# Onsager's bound, improved by the squares of the random-phase approximation: 4 electrons in 4 orbitals of methyloxirane with its C2–O bond stretched to 1.80 Å

Methyloxirane (C₃H₆O, SMILES CC1CO1, with its heavy atoms numbered from the left), with its C2–O bond stretched from 1.40 to 1.80 Å. Bond lengths in Å: C2–H8 1.08. We keep 4 electrons in 4 localized RHF/6-31G* orbitals, and freeze the other 28. Filled in the mean field: 1 = σ(C2–H8), 2 = p(C2) − p(O). Empty: 3 = σ*(C2–O), 4 = σ*(C2–H8). The exchange integrals (pq|pq) listed below are rounded up, to keep the repulsion positive.

H = Σ h_pq E_pq + ½ Σ (pq|rs) (E_pq E_rs − δ_qr E_ps), where E_pq = a†_p↑ a_q↑ + a†_p↓ a_q↓. It is defined by these rounded integrals, in units of 5 millihartree, with h_pq = h_qp and (pq|rs) = (qp|rs) = (rs|pq). Any others are zero.
h11 = −405, h22 = −331, h33 = −283, h44 = −216, h12 = −11, h13 = −11, h14 = −18, h23 = −12, h24 = −3, h34 = −7
(11|11) = 143, (11|22) = 59, (11|33) = 90, (11|44) = 131, (22|22) = 120, (22|33) = 93, (22|44) = 57, (33|33) = 114, (33|44) = 89, (44|44) = 130
(12|12) = 2, (13|13) = 7, (14|14) = 32, (23|23) = 23, (24|24) = 2, (34|34) = 6
(11|13) = 1, (11|14) = 2, (11|23) = 18, (11|24) = 2, (11|34) = 1, (22|12) = 2, (22|13) = 5, (22|14) = 8, (22|23) = −22, (22|34) = 3, (33|12) = 2, (33|13) = 4, (33|14) = 21, (33|23) = 7, (33|24) = 1, (33|34) = 2, (44|14) = −2, (44|23) = 18, (44|24) = 2
(12|13) = 3, (12|14) = 1, (12|23) = 1, (12|24) = 1, (12|34) = 2, (13|24) = 2, (13|34) = 5, (14|23) = 6, (14|34) = −1, (23|24) = 1, (23|34) = −1, (24|34) = 2

Proved bounds are rounded outwards, the gaps between them come from the printed numbers, and a number after “at most” is rounded up. Means, estimates and other approximate numbers below are rounded one at a time, so a list of them can miss its exact total in the last digit, and one that shows as zero may just be small. The bounds and gains that are used to compare choices come from unrounded coefficients, so a proof with rounded ones can differ from them. Choices that are combined are tuned again together, so their gains do not simply add.

The aim is to bound the lowest energy E of 4 electrons from below, by writing H as nonnegative operators plus a one-electron operator. Write E12 for E_pq with p = 1 and q = 2, n1 = E11, T12 = E12 + E21 and |A|² = A†A.

## The repulsion as a sum of squares

Measure the densities from their mean-field values: δn1 = n1 − 2, δn2 = n2 − 2, δn3 = n3 and δn4 = n4. Let X_pq be δn_p for p = q and T_pq for p < q, and W = ½ Σ (pq|rs) X_pq X_rs, summed over p ≤ q and r ≤ s. Then H − W = Σ h_pq E_pq + J − S. Here J is the mean field's Hartree potential less its Hartree energy, and S = ½ Σ (pr|rq) E_pq is the self-interaction:
J = −762 + 404 n1 + 358 n2 + 366 n3 + 376 n4 + 4 T12 + 12 T13 + 20 T14 − 8 T23 + 4 T24 + 8 T34
S = 92 n1 + 73.5 n2 + 75 n3 + 85 n4 + T12 + 2.5 T13 + 3 T14 − 5 T23 + T24 + 1.5 T34

Completing the square in each X in turn (a Cholesky factorization) writes W as a sum of squares of Hermitian operators, whose weights are all positive: δn1 72, δn2 48, δn3 12, δn4 4.5, T12 0.96, T13 1.2, T14 7.2, T23 2.0, T24 0.65, T34 0.96. Dropping W, as Onsager did, leaves
H ≥ −762 − 93 n1 − 46.5 n2 + 8 n3 + 75 n4 − 8 T12 − 1.5 T13 − T14 − 15 T23 − 0.5 T34
A one-electron operator is least when the lowest eigenvectors of its matrix are filled with two electrons each. Its eigenvalues, rounded down, are −94.51, −48.87, 11.85 and 75, so E ≥ −762 − 2·94.51 − 2·48.87 = −1048.76. Here and below, weights and slacks are shown rounded, but the weights' signs and the bounds on the eigenvalues were checked in exact arithmetic.

## A trial state

H is small enough to diagonalize numerically, so we use the ground state and its energy to choose a short trial state, allowing up to seven configurations and 26 determinants in all. For an upper bound, mix these configurations, where |2↑↓0⟩ means a†_1↑ a†_1↓ a†_2↑ a†_3↓ acting on the vacuum, and so on:
φ1 = |2200⟩
φ2 = |0202⟩
φ3 = |2020⟩
φ4 = |2↑↓0⟩ − |2↓↑0⟩
φ5 = |↑↑↓↓⟩ − 2|↑↓↑↓⟩ + |↑↓↓↑⟩ + |↓↑↑↓⟩ − 2|↓↑↓↑⟩ + |↓↓↑↑⟩
φ6 = |0220⟩
φ7 = |0022⟩
The determinant |2200⟩ has the energy −2·405 − 2·331 + 143 + 120 + 4·59 − 2·2 = −977. By the Slater–Condon rules, the lower triangle of ⟨φi|H + 977|φj⟩ is
φ1: 0
φ2: 32, 357
φ3: 23, 0, 204
φ4: −2, 0, 56, 202
φ5: 36, 24, 24, 72, 3402
φ6: 7, 6, 2, −6, −12, 309
φ7: 0, 23, 32, 0, 36, 2, 567
Take ψ = 100 φ1 − 9 φ2 − 12 φ3 + 4 φ4 − φ5 − 2 φ6 + φ7. Then ⟨ψ|H + 977|ψ⟩ = −63516 and ⟨ψ|ψ⟩ = 10274, so E ≤ −977 − 63516/10274 ≤ −983.18.

## Where the slack is

Dropping W treats every X as if it could stay at zero. But in |2200⟩ a transition density T_ia, from an orbital i to an emptier orbital a, has ⟨T_ia²⟩ = n_i − n_a, so the loss should be near ½ Σ (n_i − n_a)(ia|ia) = 7 + 32 + 23 + 2 = 64. The bounds are in fact about 65.58 apart, of which ⟨W⟩ in ψ is 55.14, and 10.44 is the one-electron operator's mean in ψ above its minimum.

## Squares that nearly vanish on the ground state

The de-excitation E_ia gives zero on the mean-field state, so a square built around it wastes little. With a little T_ia added, w E_ia + c T_ia = (w + c) E_ia + c E_ai has the form of an annihilation operator of the random-phase approximation. For any C = Σ c_pq X_pq and w > 0,
|w E_ia + C|²/w = w E_ai E_ia + ½ (T_ia C + C T_ia) + C²/w + ½ [E_ai − E_ia, C].
The two middle terms come out of W. The commutator is a one-electron operator, by [E_pq, E_rs] = δ_qr E_ps − δ_ps E_rq. The first term has to be paid for by the gap between the two orbitals' levels, which are the coefficients of n_i and n_a in the bound on H above. The operator E_ai E_ia is at most 2, and vanishes if a is empty or i is full, so for any split w = u + v with u, v ≥ 0,
2u (2 − n_i) + 2v n_a − w E_ai E_ia ≥ 0.
Subtracting this from H raises level i by 2u and lowers level a by 2v. For an estimate take C = c T_ia alone. It uses up the term ½ K T_ia² of W, where K = (ia|ia), when c + c²/w = K/2, and its commutator c (n_a − n_i) then gains c for each electron that i has more than a. The levels meet when 2w + 2c reaches their gap Δ, which gives c = KΔ/(2K + 2Δ).

| excitation i → a | K | Δ | c | w | estimated gain |
| --- | --- | --- | --- | --- | --- |
| 1 → 3 | 7 | 101 | 3.27 | 47.2 | 6.5 |
| 1 → 4 | 32 | 168 | 13.44 | 70.6 | 26.9 |
| 2 → 3 | 23 | 54.5 | 8.1 | 19.2 | 16.2 |
| 2 → 4 | 2 | 121.5 | 1.0 | 59.8 | 2.0 |

Excitations that share an orbital have to share its distance from the Fermi level, so begin with the best set that share none, leaving out any that gains under a tenth as much as the largest. That is 1 → 4 and 2 → 3, for an estimated gain of 43.1. Once T_ia² is used up, W can stay positive only if its other terms with T_ia go too. So each further X_pq enters C with about (ia|pq)/(1 + 2c/w), less whatever any other squares already take of that coupling. Since all the levels have to fit around one Fermi level, we take w and its split into u and v from a numerical optimization of every coefficient, and then tune them to suit this rule for C.

For 1 → 4 take u = 19 and v = 42:
76 − 38 n1 + 84 n4 − 61 E41E14 ≥ 0
|61 E14 + C14|²/61 ≥ 0, with C14 = 13.13 T14 + 0.8 δn1 + 6.3 δn2 + 14.5 δn3 − 2 δn4 + 0.7 T12 + 3.26 T23 − 0.7 T34
½ [E41 − E14, C14] = −13.13 n1 + 13.13 n4 + 0.35 T13 + 1.4 T14 + 0.35 T24

For 2 → 3 take u = 5.7 and v = 5.3:
22.8 − 11.4 n2 + 10.6 n3 − 11 E32E23 ≥ 0
|11 E23 + C23|²/11 ≥ 0, with C23 = 6.93 T23 + 7.9 δn1 − 10 δn2 + 2.4 δn3 + 8.1 δn4 + 0.4 T12 + 0.59 T14 + 0.4 T24 − 0.4 T34
½ [E32 − E23, C23] = −6.93 n2 + 6.93 n3 + 0.2 T13 − 6.2 T23 + 0.2 T24 + 0.2 T34

Subtract all these nonnegative operators from H. An exact Cholesky factorization confirms that what remains of W is still a sum of squares. Its terms in the T_ia² are roughly
3.5 T13² + 0.012 T14² + 0.030 T23² + 0.99 T24²
Dropping it leaves
H ≥ −860.8 − 41.87 n1 − 28.17 n2 − 9.53 n3 − 22.13 n4 − 8 T12 − 2.05 T13 − 2.4 T14 − 8.8 T23 − 0.55 T24 − 0.7 T34
Its eigenvalues, rounded down, are −46.69, −27.18, −21.86 and −5.99, so E ≥ −860.8 − 2·46.69 − 2·27.18 = −1008.54.

The lower bound is at most 25.36 below the upper bound. Evaluating each nonnegative part in ψ shows where that slack lies.

| part | slack |
| --- | --- |
| the bound on E41E14 | 1.04 |
| the square for 1 → 4 | 1.43 |
| the bound on E32E23 | 0.33 |
| the square for 2 → 3 | 5.69 |
| what remains of W | 9.43 |
| the one-electron part | 7.43 |
| rounding of the total and of the rows above | 0.01 |

## What to add next

- A square for another excitation takes its exchange integral out of W, but competes for the same gaps.
- The bound on E_ai E_ia is loose when both electrons have moved from i to a. Squares of pair operators can put that slack to use. A plain square leaves a loss of K − 2c = K²/(K + Δ), which is roughly twice the pair's true correlation energy, so they should win back about half of that.
- Any sum q of the δn is an integer, so q(q + 1) ≥ 0 and q(q − 1) ≥ 0. Subtracting a multiple of the first spends some of W to lower those orbitals' levels, and of the second to raise them, which can leave more room for u and v.
- A leftover term in T_ia lets the one-electron part mix i and a without paying any repulsion. Centring the squares on another density adds that density's potential, which can cancel the term.

With every coefficient optimized numerically, the inequalities used so far would give about −1007.42. The table has a selection of candidates. The last column is how much each candidate would add to that, optimized in the same way (computed, not proved).

| candidate | evidence | gain |
| --- | --- | --- |
| a square for 1 → 3 | what remains of W's T13² term is 6.6 in ψ, and level 3 is now 32.3 above level 1 | 3.36 |
| a square for 2 → 4 | what remains of W's T24² term is 1.9 in ψ, and level 4 is now 6.0 above level 2 | 2.35 |
| pair squares for 1 → 4 | ½ K²/(K + Δ) ≈ 2.56 | 2.14 |
| pair squares for 2 → 3 | ½ K²/(K + Δ) ≈ 3.41 | 5.09 |
| an upward shift of levels 1 and 4 | now at −41.9 and −22.1 | 0.00 |
| a downward shift of levels 2 and 3 | now at −28.2 and −9.5 | 0.00 |
| new centres | T23 has the coefficient −8.8, and level 3 is now 18.6 above level 2 | 8.26 |

Go through the best candidates in order of gain, keeping each that still adds enough to those already kept, up to three now and two more in a second and last round. What counts as enough is set afresh in each round, from its best gain and the distance to the upper bound. Take new centres, pair squares for 2 → 3 and a square for 1 → 3, for a bound of about −992.42.

After that the others would add: a square for 2 → 4, 1.12; pair squares for 1 → 4, 2.39; an upward shift of levels 1 and 4, 0.00; a downward shift of levels 2 and 3, 0.00.

Take pair squares for 1 → 4 and a square for 2 → 4 as well, for a bound of about −988.83.

## The improved proof

Start again from Onsager's form of H, with new weights and with operators D in place of the C. The weights are found as before, and the D follow the same rule as the C. With that rule and the rounding, the proof can fall short of the optimized bound.

With the pair operator P_p = a_p↓ a_p↑, the bound on E_ai E_ia still holds after subtracting 2u |P_i†|² + 2v |P_a|². Put in their place 2u |P_i† + t P_a†|² + 2v |P_a + t P_i|², which nearly vanish if −t is near the amplitude for moving the pair from i to a. Since 2 (P_a†P_i + P_i†P_a) = T_ia² − 2 E_ai E_ia + n_a − n_i, 2|P_i|² ≤ n_i and 2|P_a†|² ≤ 2 − n_a, that gives
2u (2 − n_i) + 2v n_a + ½ s (T_ia² + n_a − n_i) + u t² (2 − n_a) + v t² n_i − w E_ai E_ia ≥ 0,
where s = 2 (u + v) t and w = u + v + s. We round u t² and v t² up.

For 1 → 4 take u = 10.2, v = 36.1 and s = 12, so that t ≈ 0.13:
41.16 − 25.79 n1 + 78.02 n4 + 6 T14² − 58.3 E41E14 ≥ 0
|58.3 E14 + D14|²/58.3 ≥ 0, with D14 = 8.64 T14 + 0.6 δn1 + 7.4 δn2 + 15.9 δn3 − 2.5 δn4 + 0.7 T12 + 3.11 T23 − 0.05 T24 − 0.7 T34
½ [E41 − E14, D14] = −8.64 n1 + 8.64 n4 + 0.025 T12 + 0.35 T13 + 1.55 T14 + 0.35 T24

For 2 → 3 take u = 10.9, v = 6.4 and s = 7, so that t ≈ 0.20:
44.5 − 25.03 n2 + 15.85 n3 + 3.5 T23² − 24.3 E32E23 ≥ 0
|24.3 E23 + D23|²/24.3 ≥ 0, with D23 = 6.23 T23 + 11.8 δn1 − 15.1 δn2 + 3.5 δn3 + 12 δn4 + 0.6 T12 − 0.01 T13 + 1.3 T14 + 0.59 T24 − 0.6 T34
½ [E32 − E23, D23] = −6.23 n2 + 6.23 n3 + 0.005 T12 + 0.3 T13 − 9.3 T23 + 0.3 T24 + 0.295 T34

For 1 → 3 take u = 12.8 and v = 0:
51.2 − 25.6 n1 − 12.8 E31E13 ≥ 0
|12.8 E13 + D13|²/12.8 ≥ 0, with D13 = 2.84 T13 + 0.6 δn1 + 3.4 δn2 + 2.7 δn3 − 0.1 δn4 + 2 T12 + 1.09 T24 + 3.3 T34
½ [E31 − E13, D13] = −2.84 n1 + 2.84 n3 − 1.05 T13 − 1.65 T14 + T23

For 2 → 4 take u = 0 and v = 3.5:
7 n4 − 3.5 E42E24 ≥ 0
|3.5 E24 + D24|²/3.5 ≥ 0, with D24 = 0.73 T24 + 0.9 δn1 + 0.1 δn2 + 0.3 δn3 + δn4 + 0.4 T12 + 0.3 T13 + 0.08 T23 + T34
½ [E42 − E24, D24] = −0.73 n2 + 0.73 n4 + 0.2 T14 − 0.5 T23 − 0.45 T24 + 0.04 T34

To recentre, replace each X by X − x in the D and in what remains of W, and each E_ia in its square by E_ia − x_ia/2. These squares stay nonnegative, and the commutators don't change. The x are tuned numerically along with the weights, and x_ia tends to have the opposite sign to the leftover coefficient of T_ia:
−0.04 for δn1, −0.08 for δn2, 0.08 for δn3, 0.06 for δn4, 0.1 for T12, 0.12 for T23, −0.02 for T24, 0.12 for T34
The old squares minus the new ones is linear in the X, and joins the one-electron part. It is Σ (pq|rs) x_pq (X_rs − ½ x_rs) + ½ Σ (w − 2s) x_ia (T_ia − ½ x_ia). That comes to
−8.17583 + 6.86 n1 − 3.18 n2 + 4.68 n3 + 7.24 n4 + 0.54 T12 + 0.74 T13 + 1.54 T14 + 6.018 T23 + 0.505 T24 + 0.64 T34

Subtract all these nonnegative operators from H. An exact Cholesky factorization confirms that what remains of W is still a sum of squares. Its terms in the T_ia² are roughly
0.0042 T13² + 0.010 T14² + 0.0050 T23² + 0.011 T24²
Dropping it leaves
H ≥ −907.03583 − 23.27 n1 − 17.69 n2 − 12.24 n3 − 12.15 n4 − 7.49 T12 − 0.36 T13 + 0.44 T14 − 0.182 T23 + 0.305 T24 − 0.195 T34
Its eigenvalues, rounded down, are −28.5, −12.51, −12.38 and −11.97, so E ≥ −907.03583 − 2·28.5 − 2·12.51 = −989.05583.

The lower bound is at most 5.88 below the upper bound. Evaluating each nonnegative part in ψ shows where that slack lies.

| part | slack |
| --- | --- |
| the bound on E41E14 | 0.22 |
| the square for 1 → 4 | 0.34 |
| the bound on E32E23 | 0.28 |
| the square for 2 → 3 | 1.43 |
| the bound on E31E13 | 0.45 |
| the square for 1 → 3 | 1.21 |
| the bound on E42E24 | 0.12 |
| the square for 2 → 4 | 0.39 |
| what remains of W | 1.00 |
| the one-electron part | 0.45 |
| rounding of the total and of the rows above | −0.01 |

## Result

So, rounding outwards, −989.06 ≤ E ≤ −983.18 is proved for this Hamiltonian. The window is 5.88 wide (about 29 millihartree), against the 6.18 by which the upper bound lies below the mean-field determinant. Diagonalizing in floating point gives E ≈ −983.27, which isn't part of the proof.